Rotational levels of ⁸⁵Rb²⁸Si up to J = 80

For the ⁴Σ⁻ state of ⁸⁵Rb²⁸Si, with electron spin ignored, let ρ = r/(3.215 Å) > 0 be the scaled bond length and z = 1 − 1/ρ. At rotational quantum number J, in cm⁻¹,

H_J = 0.0775(−d²/dρ² + J(J + 1)/ρ²) + V, V = 101500z² − 106000z³ − 102000z⁴ − 179000z⁵ + 3700000z⁶.

The constant B = 0.0775 belongs to the reduced mass 21.043 u. V was fitted to CCSD(T)/def2-TZVPP energies from 2.90 to 3.80 Å (rms error 0.6 cm⁻¹ about its unrounded minimum) and made to keep a single well outside that range; the rounded numbers define H_J.

Bound the lowest eigenvalue E(J) for J ≤ 80, and the rotational constant B₀ = 0.0775⟨1/ρ²⟩ of the J = 0 state. All claims are about this model, not about experiment.

Bounds, including the coefficients of linear ones, the range of B₀'s percentage change and any figure marked "at least", are rounded outwards (lower ones down, upper ones up). Gaps and percentages come from the printed numbers.

By Sturm's theorem V ≥ 80070(z − 0.00025)² − 0.03 for all z < 1. The right side is Kratzer's potential, 80070/ρ² − 160100/ρ + 80029.94. Its 1/ρ² term joins the centrifugal one, leaving a Coulomb problem at any J. With g = 80070/0.0775 = 1033161.29 and n = ½ + √(g + (J + ½)²),

E(J) ≥ 80070·0.99975²·(1 − g/n²) − 0.03.

At J = 0, n = 1016.945542 and E ≥ 78.6; at J = 80, n = 1020.128138 and E ≥ 576.7. The curve 80000(z − 0.0003)² − 1, also under V and with its own g = 1032258.06, gives a lower bound β on the next level when n is raised by 1.

Trial functions ρ^p exp(−bρ) have rational moments. For J = 0 take p = 1141.8 and b = 1140, so that (2283.6 − k)⟨zᵏ⁺¹⟩ = (3.6 − 2k)⟨zᵏ⟩ + k⟨zᵏ⁻¹⟩ and ⟨z⟩ = 0.00158, ⟨z²⟩ = 0.000439202, ⟨z³⟩ = 1.305×10⁻⁶, ⟨z⁴⟩ = 5.76×10⁻⁷, ⟨z⁵⟩ = 1.18×10⁻⁹ and ⟨z⁶⟩ = 1.26×10⁻⁹. The kinetic energy is 0.0775·1140²/2282.6 = 44.1247 and ⟨V⟩ = 44.5790 − 0.1383 − 0.0588 − 0.0002 + 0.0047. The sum ε, rounded up below, is an upper bound, and with the variance σ² Temple's lower bound is ε − σ²/(β − ε).

J | Kratzer's bound | p | b | ε | σ² | β | Temple's bound
0 | 78.6 | 1141.8 | 1140 | 88.512 | 5.78 | 234.5 | 88.471
20 | 111.1 | 1142.15 | 1140 | 120.964 | 5.75 | 266.9 | 120.923
40 | 205.3 | 1143.2 | 1140 | 215.111 | 5.72 | 360.8 | 215.070
60 | 360.7 | 1139 | 1134 | 370.605 | 5.80 | 515.8 | 370.564
80 | 576.7 | 1137.4 | 1130 | 586.872 | 5.81 | 731.1 | 586.830

At J = 80 the gap between the bounds, relative to the rotational energy 498.4, is 2.0% with Kratzer's curve (200 ms) and 0.0084% with Temple's (60 ms, given β). Mixing in the powers ρ^(p−2) to ρ^(p+2) gives [586.859848, 586.859862], or 2.8×10⁻⁶% (3 ms, given β, p and b), and with ρ^(p−4) to ρ^(p+4) the gap is 2.0×10⁻⁷% (7 ms). Those nine functions give 88.500186 ≤ E(0) ≤ 88.500187, 120.952225 ≤ E(20) ≤ 120.952226, 215.099037 ≤ E(40) ≤ 215.099038, 370.593337 ≤ E(60) ≤ 370.593338 and 586.859859 ≤ E(80) ≤ 586.859860.

H_J is linear in λ = J(J + 1), so E is a minimum of linear functions and concave in λ. It lies above the chord from λ = 0 to 6480, and below the line given by the J = 0 trial function, whose ⟨1/ρ²⟩ is 2280²/(2283.6·2282.6). For all 81 values of J at once,

88.5 + 0.0769073λ ≤ E(J) ≤ 88.512 + 0.0772897λ.

At J = 40 (λ = 1640) this reads 214.627972 ≤ E ≤ 215.267108. The chord loses 0.47 there, against 9.8 for Kratzer's curve.

B₀ is the slope at λ = 0, so it lies between the slopes of the chords on either side. The operator is just as well defined for the unphysical λ = ±¼. Thirteen functions give E ≥ 88.4808637555 at λ = −¼, E ≤ 88.5001866740 at 0 and E ≥ 88.5195095849 at ¼, so 0.077291643 ≤ B₀ ≤ 0.077291674. Zero-point motion thus changes the rotational constant of ⁸⁵Rb²⁸Si by −0.2689% to −0.2688%. Dunham's first-order estimate, with ω = 2√(0.0775·101500) and a₁ = −106000/101500 − 2, is B + 3B²(1 + a₁)/ω = 0.077292335, too high by at least 6.6×10⁻⁷.

Concavity also makes the rigid rotor E(0) + B₀λ an upper bound. Its certified excess, beside the usual centrifugal estimate (0.0775²/101500)λ², is:

J | excess | estimate
20 | [0.010450, 0.010466] | 0.0104384
40 | [0.159442, 0.159496] | 0.159157
60 | [0.79426, 0.79438] | 0.79268
80 | [2.49017, 2.49038] | 2.48478

At J = 80 the estimate is too low by at least 0.0053.

Gaps and ratios use the printed bounds unless stated. Intermediate decimals and uncertified values are each rounded from full precision.